Anticommuting sets for a compass model in a field on an infinite chain of period two

Each site has a spin ½ with Pauli matrices X, Y, Z, and a string is a product of these. H is the sum of h over all shifts of the site numbers by multiples of 2. Enclose the ground-state energy per cell, e₀, for
  (a) h = −2Z₁Z₂ − 2X₂X₃ − Y₁ − Y₂
  (b) h = −2Z₁Z₂ − 2X₂X₃ − X₁ − X₂
  (c) h = −2Z₁Z₂ − 2X₂X₃ − Z₁ − 2Z₂
  (d) h = −3Z₁Z₂ − 3X₂X₃ − 2Y₁ − 2Y₂

Bounds are rounded outwards (lower ones down, upper ones up). Percentages come from the rounded numbers as printed.

(a) Giving each term its own lowest eigenvalue, e₀ ≥ −6. After averaging the state over shifts, a string and its shifts have the same mean. These terms anticommute:
  Z₁Z₂ with X₂X₃, Y₁, Y₂
  X₂X₃ with Y₂, Z₃Z₄, Y₃
A sum Σ aP of mutually anticommuting strings squares to Σ a², so it is at least −√(Σ a²). Splitting the terms into such groups,
  −2Z₁Z₂ − Y₂ − 2X₂X₃ ≥ −√(4 + 1 + 4) = −3
  −Y₁ ≥ −1
and e₀ ≥ −4.

Putting a = ⟨P⟩ gives Σ⟨P⟩² ≤ 1 on any such set. These inequalities can be added with weights, even where the sets overlap. The weighted sets
  1 × {Z₁Z₂, X₂X₃, Y₂}
  1 × {X₂X₃, Z₃Z₄, Y₃}
add up to 2⟨Z₁Z₂⟩² + 2⟨X₂X₃⟩² + ⟨Y₁⟩² + ⟨Y₂⟩² ≤ 2. By Cauchy–Schwarz, with each squared coupling divided by its coefficient in that sum,
  ⟨h⟩² ≤ 2·(4/2 + 4/2 + 1 + 1) = 12,
so e₀ ≥ −2√3 ≥ −3.4642.

For an upper bound, start from the state with Y₁ = Y₂ = 1, repeated every two sites. With c = cos θ and s = sin θ, U = exp(iθG/2) has U†PU = cP + i·sPG if P anticommutes with G. Apply U, with all its repeats, in turn for
  G = X₁Z₂, c₁ = 21/29, s₁ = −20/29
  G = Z₂X₃, c₂ = 15/17, s₂ = 8/17
  G = X₂Z₃, c₃ = 40/41, s₃ = 9/41
Only products of the fixed strings have nonzero means in the starting state, so ⟨Z₁Z₂⟩ = −s₁c₂c₃ = 12000/20213, ⟨X₂X₃⟩ = c₁s₂c₃ + c₁c₂s₃ = 9555/20213, ⟨Y₁⟩ = ⟨Y₂⟩ = c₁c₂c₃ − c₁s₂s₃ = 11088/20213. This gives ⟨h⟩ = −2·(12000/20213) − 2·(9555/20213) − 11088/20213 − 11088/20213 ≤ −3.2299.

Hence −3.4642 ≤ e₀ ≤ −3.2299, a gap of 7.3% of the trial energy's depth below the spectrum's mean (at 0). A ring of 12 sites gives −3.356 (uncertified).

(b) Term by term, e₀ ≥ −6. These terms anticommute:
  Z₁Z₂ with X₂X₃, X₁, X₂
  X₂X₃ with Z₃Z₄
Grouping the terms,
  −2Z₁Z₂ − 2X₂X₃ ≥ −√(4 + 4) = −2√2
  −X₁ − X₂ ≥ −2 (term by term)
and e₀ ≥ −2 − 2√2 ≥ −4.8285.

The weighted sets
  1 × {Z₁Z₂, X₁}
  1 × {Z₁Z₂, X₂}
  2 × {Z₁Z₂, X₂X₃}
add up to 4⟨Z₁Z₂⟩² + 2⟨X₂X₃⟩² + ⟨X₁⟩² + ⟨X₂⟩² ≤ 4. By Cauchy–Schwarz,
  ⟨h⟩² ≤ 4·(4/4 + 4/2 + 1 + 1) = 20,
so e₀ ≥ −2√5 ≥ −4.4722.

For an upper bound, take the state (unnormalized, with Z = 1 on ↑), repeated every two sites:
  4|↑↑⟩ + 3|↑↓⟩ + 3|↓↑⟩ + 4|↓↓⟩ on sites 1 and 2, with ⟨X₁⟩ = ⟨X₂⟩ = 24/25, ⟨Z₁Z₂⟩ = 7/25
A term's mean is the product of its parts' means in the blocks. This gives ⟨h⟩ = −2·(7/25) − 2·(24/25)·(24/25) − 24/25 − 24/25 = −4.3232.

Hence −4.4722 ≤ e₀ ≤ −4.3232, a gap of 3.4% of the trial energy's depth below the spectrum's mean (at 0). A ring of 12 sites gives −4.333.

(c) Term by term, e₀ ≥ −7. These terms anticommute:
  Z₁Z₂ with X₂X₃
  X₂X₃ with Z₂, Z₃Z₄, Z₃
Grouping the terms,
  −2Z₁Z₂ − 2X₂X₃ ≥ −√(4 + 4) = −2√2
  −Z₁ − 2Z₂ ≥ −3 (term by term)
and e₀ ≥ −3 − 2√2 ≥ −5.8285.

The weighted sets
  2 × {Z₁Z₂, X₂X₃}
  2 × {X₂X₃, Z₂}
  1 × {X₂X₃, Z₃}
add up to 2⟨Z₁Z₂⟩² + 5⟨X₂X₃⟩² + ⟨Z₁⟩² + 2⟨Z₂⟩² ≤ 5. By Cauchy–Schwarz,
  ⟨h⟩² ≤ 5·(4/2 + 4/5 + 1 + 4/2) = 29,
so e₀ ≥ −√29 ≥ −5.3852.

For an upper bound, take the state, repeated every two sites:
  7|↑↑⟩ + |↓↓⟩ on sites 2 and 3, with ⟨Z₂⟩ = ⟨Z₃⟩ = 24/25, ⟨X₂X₃⟩ = 7/25
This gives ⟨h⟩ = −2·(24/25)·(24/25) − 2·(7/25) − 24/25 − 2·(24/25) = −5.2832.

Hence −5.3852 ≤ e₀ ≤ −5.2832, a gap of 1.9% of the trial energy's depth below the spectrum's mean (at 0). A ring of 12 sites gives −5.284.

(d) Term by term, e₀ ≥ −10. These terms anticommute:
  Z₁Z₂ with X₂X₃, Y₁, Y₂
  X₂X₃ with Y₂, Z₃Z₄, Y₃
Grouping the terms,
  −3Z₁Z₂ − 2Y₂ − 3X₂X₃ ≥ −√(9 + 4 + 9) = −√22
  −2Y₁ ≥ −2
and e₀ ≥ −2 − √22 ≥ −6.6905.

The weighted sets
  1 × {Z₁Z₂, X₂X₃, Y₂}
  1 × {X₂X₃, Z₃Z₄, Y₃}
add up to 2⟨Z₁Z₂⟩² + 2⟨X₂X₃⟩² + ⟨Y₁⟩² + ⟨Y₂⟩² ≤ 2. By Cauchy–Schwarz,
  ⟨h⟩² ≤ 2·(9/2 + 9/2 + 4 + 4) = 34,
so e₀ ≥ −√34 ≥ −5.8310.

For an upper bound, start from the state with Y₁ = Y₂ = 1, repeated every two sites. Apply U, with all its repeats, in turn for
  G = X₁Z₂, c₁ = 4/5, s₁ = −3/5
  G = Z₂X₃, c₂ = 15/17, s₂ = 8/17
Then ⟨Z₁Z₂⟩ = −s₁c₂ = 9/17, ⟨X₂X₃⟩ = c₁s₂ = 32/85, ⟨Y₁⟩ = ⟨Y₂⟩ = c₁c₂ = 12/17. This gives ⟨h⟩ = −3·(9/17) − 3·(32/85) − 2·(12/17) − 2·(12/17) = −471/85 ≤ −5.5411.

Hence −5.8310 ≤ e₀ ≤ −5.5411, a gap of 5.2% of the trial energy's depth below the spectrum's mean (at 0). A ring of 12 sites gives −5.721.